Counting the bound states of a well between two plateaus

A particle on the line has H = −d²/dx² + V with V = 4 tanh⁴x + 4 tanh²x + 2 tanh x (ħ²/2m = 1). How many levels E₀ < E₁ < … lie below the continuum? Also enclose the highest of them.

Bounds are rounded outwards (lower ones down, upper ones up). Gaps and percentages come from the rounded numbers as printed.

Put t = tanh x ∈ (−1, 1), so that t′ = 1 − t² and V = 4t⁴ + 4t² + 2t, which tends to 6 on the left and 10 on the right. The continuum starts at 6, which is also the min–max value of any level that doesn't exist.

The Rosen–Morse potential V₀ = 12t² + 2t has levels eₙ = 12 − (3 − n)² − 1/(3 − n)² while 3 − n > 1, and a continuum from 10. Since
  V − V₀ + 4 = 4t⁴ − 8t² + 4 = 4(1 − t²)² ≥ 0
min–max gives E₂ ≥ 10 − 4 = 6. So there are at most two levels.

Take φ = e^(−x/2) (sech x)^(3/2) and the orthogonal χ = (t + 1/3)φ. Matrix elements are taken as (g, Hh) = ∫(g′h′ + Vgh). Averaging over the normalized φ², (n + 3)⟨tⁿ⁺¹⟩ = n⟨tⁿ⁻¹⟩ − ⟨tⁿ⟩, so ⟨t⟩ = −1/3, ⟨t²⟩ = 1/3, ⟨t³⟩ = −1/5, ⟨t⁴⟩ = 1/5, ⟨t⁵⟩ = −1/7 and ⟨t⁶⟩ = 1/7. Then
  (φ, Hφ) = ⟨4t⁴ + 25t²/4 + 7t/2 + 1/4⟩ = 4/5 + 25/12 − 7/6 + 1/4 = 59/30
  (φ, Hχ) = ⟨4t⁵ + 4t⁴/3 + 31t³/4 + 73t²/12 − t/12 − 5/12⟩ = −4/7 + 4/15 − 31/20 + 73/36 + 1/36 − 5/12 = −68/315
  (χ, Hχ) = ⟨4t⁶ + 8t⁵/3 + 385t⁴/36 + 29t³/3 − 25t²/18 − 13t/9 + 25/36⟩ = 4/7 − 8/21 + 77/36 − 29/15 − 25/54 + 13/27 + 25/36 = 1048/945
  ‖χ‖² = ⟨t² + 2t/3 + 1/9⟩ = 1/3 − 2/9 + 1/9 = 2/9
The Ritz values solve (E − 59/30)(E − 524/105) = 2312/11025, so E₀ ≤ 487/140 − √((127/84)² + 2312/11025) < 1.899 and E₁ ≤ 487/140 + √((127/84)² + 2312/11025) < 5.059. That is below 6, so the count is exactly two.

The Rosen–Morse potential V₀ = 35t²/4 + 15t/8 has levels eₙ = 35/4 − (5/2 − n)² − (225/256)/(5/2 − n)² while 5/2 − n > √15/4, and a continuum from 55/8. Since
  V − V₀ + 38/25 = 4t⁴ − 19t²/4 + t/8 + 38/25 = 4(t² − 3/5)² + (1/20)(t + 5/4)² + 3/1600 ≥ 0
min–max gives E₁ ≥ 391/64 − 38/25 = 7343/1600.

So 4.589 ≤ E₁ ≤ 5.059, a gap of 48% of its binding energy (0.982). Numerically (uncertified) E₁ ≈ 5.0177. On the same scale the lower bound misses it by 44%, and the upper by 4.2%.